Lower bounds from spin-reflection positivity for a C₁₂H₁₂ hydrocarbon with one hexagon in the Hubbard model

The molecule is C₁₂H₁₂, with the SMILES C=CC1=C(C=C)C(=C)C=CC1=C. Its 12 carbons, numbered in that order, have one π orbital each, and the 12 bonds are 1–2–3–4–5–6, 7–8, 9–10–11–12, 3–11, 4–7 and 7–9. The Hamiltonian is H = −t Σ hᵢⱼ + U Σ nᵢ↑nᵢ↓, where hᵢⱼ = Σσ (c†ᵢσ cⱼσ + h.c.) hops along a bond. Here t = 1 and U = 2, so energies are in units of t.

E(M) is the lowest energy of this finite lattice model with 12 π electrons and Sᶻ = M, that is, with total spin at least M. We certify these energies and the spin gap.

Bounds are rounded outwards (lower ones down, upper ones up), unless marked ≈. Differences and percentages come from the printed numbers, and errors marked < are rounded up.

Atoms 1, 3, 5, 7, 10 and 12 form one sublattice, against six in the other, and we start from half the difference, M = 0. Exchange particles and holes for the down spins, with a sign on one sublattice. A state becomes a 924×924 matrix W, indexed by the occupations a of six up electrons and b of six down holes. H acts as L(W) = TW + WT + D∘W, where T is the spinless hopping, ∘ multiplies entries, and D(a, b) = 12 − 2a·b. The cross term is minus a Gram matrix.

Replacing a Hermitian W by |W| can't raise that term and changes no other, so some lowest state has W₀ ⪰ 0 (Lieb). If W ≻ 0 and L(W) ⪰ eW, then E(0) tr(W₀W) = tr(W₀L(W)) ≥ e tr(W₀W). This matrix form of Barta's bound needs only 924×924 factorizations for 853,776 amplitudes. The Hückel levels are ±2.356, ±1.618, ±1.477, ±1.095, ±0.618 and ±0.262. W = 1 has L(W) = 2T, so the lowest six give e ≈ 2×(−7.426) = −14.852. The best determinant found gives −9.06609 and a converged Lanczos vector −9.90865. Errors below are measured from the latter, as shares of the correlation energy between the two, 0.84256.

The matrix exp(−βT) is a projected spin-density-wave state, and multiplying its entries by exp(−gD), a Gutzwiller factor, keeps it positive. With tr W² = 1 and δ = 10⁻⁷ added to the diagonal, the largest e and the Rayleigh quotient bracket E(0) (a dash is below −100):

β | g = 0 | g = 0.05 | g = 0.1 | g = 0.2 | g = 0.3
0.3 | [−11.9, −6.0] | [−12.1, −5.6] | [−12.3, −5.2] | [−12.6, −4.5] | [−12.9, −3.8]
0.5 | [−10.88, −7.9] | [−11.1, −7.6] | [−11.3, −7.3] | [−11.7, −6.5] | [−12.1, −5.7]
0.7 | [−24, −8.8] | [−10.79, −8.7] | [−10.71, −8.5] | [−11.2, −7.9] | [−11.6, −7.1]
1.5 | [–, −9.23] | [−44, −9.50] | [−21, −9.65] | [−10.42, −9.63] | [−10.68, −9.23]
3 | [–, −9.01] | [−63, −9.38] | [−33, −9.64] | [−22, −9.820] | [−18.7, −9.59]
10 | [–, −8.8] | [–, −9.24] | [–, −9.51] | [−80, −9.73] | [−66, −9.54]

The best lower bound here, at β = 1.5 and g = 0.2, errs by 61%, and the best upper bound, at β = 3 and g = 0.2, by 11%. The latter state's own lower bound is worse than that of W = 1. Lanczos vectors grown from W = 1 needn't be positive, so δ is tuned for their lower bounds.

steps | least eigenvalue of W | δ | E(0) ≥ | error | E(0) ≤ | error
4 | −0.04 | 0.1 | −12.23 | 276% | −7.764 | 255%
8 | −0.01 | 0.1 | −10.64 | 87% | −9.606 | 36%
12 | −0.01 | 0.1 | −11.92 | 239% | −9.878 | 3.6%
16 | −5×10⁻⁴ | 0.01 | −11.19 | 152% | −9.9074 | 0.15%
24 | −10⁻⁵ | 10⁻⁴ | −9.986 | 9.2% | −9.90865 | <0.002%

After 76 Lanczos steps, W's eigenvalues begin 0.851, 0.320, 0.208, 0.173 and 0.144. With δ = 10⁻⁹ it proves −9.90866 ≤ E(0) ≤ −9.90865, in 12 s. Other sectors go the same way.

M | size of W | free electrons | E(M) ≥ | E(M) ≤ | E(M) − E(M − 1)
0 | 924 | −14.852 | −9.9087 | −9.9086 | –
1 | 792 | −14.328 | −9.6020 | −9.6019 | [0.3066, 0.3068]
2 | 495 | −13.092 | −8.7766 | −8.7764 | [0.8253, 0.8256]
3 | 220 | −10.902 | −7.3210 | −7.3209 | [1.4554, 1.4557]
4 | 66 | −7.948 | −5.3873 | −5.3872 | [1.9336, 1.9338]
5 | 12 | −4.712 | −3.1632 | −3.1631 | [2.2240, 2.2242]
6 | 1 | 0.000 | 0.0000 | 0.0000 | [3.1631, 3.1632]

So the ground state is a singlet, and the lowest state of higher spin is 0.3066 to 0.3068 above it, against 0.524 for free electrons.